Anharmonic zero-point energy of ClSBr

In dimensionless normal coordinates q ∈ ℝ³, without rotational and Coriolis terms, model ClSBr by H = Σωᵢ(pᵢ² + qᵢ²)/2 + V₃ + V₄ + 0.004Σqᵢ⁶, with pᵢ = −i∂ᵢ. In cm⁻¹, ω₁ = 499 (S–Cl stretch), ω₂ = 400 (S–Br stretch) and ω₃ = 162 (bend), and

V₃ = −25q₁³ + 7.9q₁²q₂ − 5q₁²q₃ + 3.6q₁q₂² − 7.3q₁q₂q₃ + 3.5q₁q₃² − 17q₂³ − 7.4q₂²q₃ − 2.5q₃³,
V₄ = 1.7q₁⁴ − 0.76q₁²q₂² − 1.4q₁²q₃² + q₂⁴ − 0.35q₂²q₃² + 0.14q₃⁴.

These are the leading terms, rounded, of a fit to B3LYP/def2-TZVPP gradients, and the sextic wall is added by hand. Bound the lowest eigenvalue E. All claims are about this model, not about experiment.

Bounds, including any figure marked "at least", are rounded outwards (lower ones down, upper ones up), and the threshold for t is rounded up. Widths and percentages come from the printed numbers.

The wall is needed. Without it, the potential along q = t(1, 0, 2) is 573.5t² − 41t³ − 1.66t⁴, negative beyond t = 9.97, so a wave packet moved out there has arbitrarily low energy.

The harmonic ground state has energy 530.5, plus ¾(1.7 + 1 + 0.14) + ¼(−0.76 − 1.4 − 0.35) = 1.5025 from V₄ and 0.0225 from the wall. So E ≤ 532.025. At second order, V₃'s mean slopes lower this by 33.95²/998 + 21.55²/800 + 9.95²/324 = 2.041, and its three-quantum states by 0.547 (0.313 from q₁³). The result, 529.437, is no bound.

For polynomials Wᵢ(q), ‖(∂ᵢ + Wᵢ)ψ‖² ≥ 0 says that pᵢ² ≥ ∂ᵢWᵢ − Wᵢ². So E ≥ L if the potential plus Σωᵢ(∂ᵢWᵢ − Wᵢ²)/2 − L is a sum of squares. A semidefinite program finds W and a Gram matrix of size 20, which are then made exact and checked. The slack is the distance from L to the best upper bound, 529.461, relative to the 2.56 by which the harmonic state lies above that.

terms in Wᵢ | coefficients | L | slack | time
linear | 12 | 403.0 | 4940% | 100 ms
linear, and qᵢ², qᵢ³ | 18 | 516.7 | 498% | 100 ms
any quadratic (without qᵢ³) | 30 | 521.9 | 295% | 100 ms
cubic in qᵢ and one other mode | 48 | 526.8 | 104% | 200 ms
any cubic | 60 | 529.33 | 5.1% | 200 ms

Ritz's method gives E ≤ 529.997 with up to 2 quanta (10 states), 529.462 with up to 4 quanta (35 states) and 529.461 with up to 6 quanta (84 states). Up to 14 quanta change none of these digits.

The last certificate's largest terms are

W₁ ≈ q₁ − 0.05q₁² − 0.047 + 0.009q₁q₂ − 0.007q₂q₃
W₂ ≈ q₂ − 0.042q₂² − 0.037 − 0.013q₂q₃ + 0.009q₁²
W₃ ≈ q₃ − 0.041 − 0.015q₃² − 0.014q₂² − 0.012q₁²

To first order, −25q₁³ calls for 3·(−25)/1497 = −0.050 as the coefficient of q₁² in W₁; the optimum has −0.050. The dual program is a relaxation: it minimizes the energy over moments of q that obey just these inequalities. The next table gives the fall in L when one Wᵢ alone is kept linear, and uncertified moments for linear W / cubic W / the best Ritz state.

mode | loss | ⟨q⟩ | ⟨q²⟩ | ⟨q⁴⟩
1 (499) | 47 | 0.030 / 0.068 / 0.068 | 0.685 / 0.509 / 0.508 | 46.76 / 0.62 / 0.78
2 (400) | 35 | 0.021 / 0.054 / 0.054 | 0.634 / 0.506 / 0.505 | 37.80 / 0.70 / 0.77
3 (162) | 3.5 | 0.070 / 0.063 / 0.062 | 0.870 / 0.506 / 0.506 | 59.06 / 0.77 / 0.77

Of the first row's slack, the second row (one-mode terms) removes 90%, and the fourth (those and pairs of modes) 98%. For this model of ClSBr, 529.33 ≤ E ≤ 529.461, a width of 0.025% of E. The harmonic value 530.5 is too high by at least 1.0, and the second-order one is not excluded. With the wall raised from 0.004, the same methods give [529.427, 529.509] (width 0.082) at 0.012 and [529.54, 529.68] (width 0.14) at 0.04.

Gaps and ratios use the printed bounds unless stated. Intermediate decimals and uncertified values are each rounded from full precision. The final lower bound is the row 'any cubic', and needs its whole certificate, not just the terms printed.